The magnetization curve of a spin-(1, 1, ½, ½) Heisenberg strip with four sites, one triangle and one pendant spin per cell

Each cell n ∈ ℤ has spins aₙ, bₙ, cₙ and dₙ of lengths 1, 1, ½ and ½ (ħ = 1), and

H = H₀ − h Sᶻ_total, with H₀ = Σₙ [aₙ·bₙ + 0.5 (aₙ·cₙ + bₙ·cₙ) + cₙ·dₙ + cₙ·cₙ₊₁].

Bound M, the ground state's Sᶻ per cell, for h ≥ 0.

Bounds on energies, M and h are rounded outwards (lower ones down, upper ones up). Widths come from the printed bounds.

Let e(h) be the ground-state energy per cell. At h = 0.9, the translates of

K = a₂·b₂ + 0.5 a₂·c₂ + 0.5 b₂·c₂ + c₁·d₁ + c₁·c₂ − 0.9 aᶻ₂ − 0.9 bᶻ₂ − 0.75 cᶻ₁ − 0.15 cᶻ₂ − 0.9 dᶻ₁

add up to H. The lowest sectors of K begin at −2.816 for total Sᶻ = −½ (18 states), −3.2984 for ½ (18), −3.272 for 3/2 (12) and −2.354 for 5/2 (5). The lowest is a root of 80λ³ + 592λ² + 1407λ + 1071. So e(0.9) ≥ −3.299.

Below, L ≤ e comes in the same way from clusters of up to nine spins, with optimized weights. These are separate certificates, which are not printed, and L(0.9) = −3.26 improves on the bound from K. A matrix-product state with ⟨H₀⟩ ≤ ε and magnetization m (both rounded safely) gives e ≤ U = ε − hm, rounded up. Reversing all spins shows that M ≥ 0 for h > 0. A ground state at h is a trial state at h′, so (h′ − h)M ≤ U(h) − L(h′), and the best h′ on each side gives the last column. A cluster certificate proves M = 3 for h > 3.653.

h | ε | m | U | L | proved M
0 | −2.8594 | 0 | −2.8594 | −3.00001 | within ±0.42
0.3 | −2.8594 | 0 | −2.8594 | −3.00001 | 0 to 0.67
0.6 | −2.7283 | 0.2677 | −2.8889 | −3.11 | 0 to 1.22
0.9 | −2.1106 | 1 | −3.0106 | −3.26 | 0.01 to 1.68
1.2 | −1.6249 | 1.4406 | −3.3536 | −3.62 | 0.40 to 1.92
1.5 | −1.5399 | 1.504 | −3.7959 | −4.07 | 0.89 to 2.14
1.8 | −1.455 | 1.5555 | −4.2549 | −4.52 | 1.10 to 2.55
2.1 | −0.6141 | 2 | −4.8141 | −5.077 | 1.32 to 2.68
2.4 | 0.6136 | 2.5746 | −5.5654 | −5.827 | 1.74 to 2.72
2.7 | 0.7436 | 2.6255 | −6.3452 | −6.577 | 2.11 to 2.76
3 | 0.912 | 2.6845 | −7.1415 | −7.327 | 2.29 to 2.81
3.3 | 1.1527 | 2.7607 | −7.9576 | −8.077 | 2.40 to 2.90
3.6 | 1.6349 | 2.8995 | −8.8033 | −8.827 | 2.48 to 2.99
3.9 | 2 | 3 | −9.7 | −9.7 | 3

The trial states stay at m ≈ 0 from h = 0 to 0.3, but with U − L up to 0.14061 there, M is held only loosely. The trial state at h = 0 has, averaged over n, ⟨aₙ·bₙ⟩ = −2.000, ⟨aₙ·cₙ⟩ = 0.000, ⟨bₙ·cₙ⟩ = 0.000, ⟨cₙ·dₙ⟩ = −0.637 and ⟨cₙ·cₙ₊₁⟩ = −0.222.

At h = 0.3, the rows 0 and 0.9 give (−3.00001 + 2.8594)/0.3 ≤ M ≤ (−2.8594 + 3.26)/0.6. That interval depends on the cluster (a run of sites in the order a₁, b₁, c₁, d₁, a₂, …) as follows. The row c₁…c₂ beats the −3.299 of K on the same cluster, because K has simple weights in place of the optimal ones.

best of up to three clusters of each length, by the sum of both L | L(0) | L(0.9) | M(0.3) | width, as a part of saturation | time
c₁…c₂ | −3.00001 | −3.297 | 0 to 0.73 | 24% | 0.06 s
c₁…d₂ | −3.00001 | −3.26 | 0 to 0.67 | 22% | 0.1 s
b₁…d₂ | −3.00001 | −3.26 | 0 to 0.67 | 22% | 0.4 s
a₁…d₂ | −3.00001 | −3.26 | 0 to 0.67 | 22% | 0.2 s

The rounded table can't prove an exactly flat plateau, but it limits how wide one can be. A state of magnetization M has ⟨H₀⟩ ≥ L + hM for every row of the first table. To be a ground state it must lie at or below every trial energy, which is possible only between the fields listed here for chosen values of M.

M | ⟨H₀⟩ ≥ | lowest h | highest h
0 | −3.00001 | 0 | (−2.1106 + 3.00001)/1 ≤ 0.89
1 | −2.36 | (−2.36 + 2.7283)/(1 − 0.2677) ≥ 0.50 | (−1.5399 + 2.36)/(1.504 − 1) ≤ 1.63
2 | −0.877 | (−0.877 + 1.6249)/(2 − 1.4406) ≥ 1.33 | (0.7436 + 0.877)/(2.6255 − 2) ≤ 2.60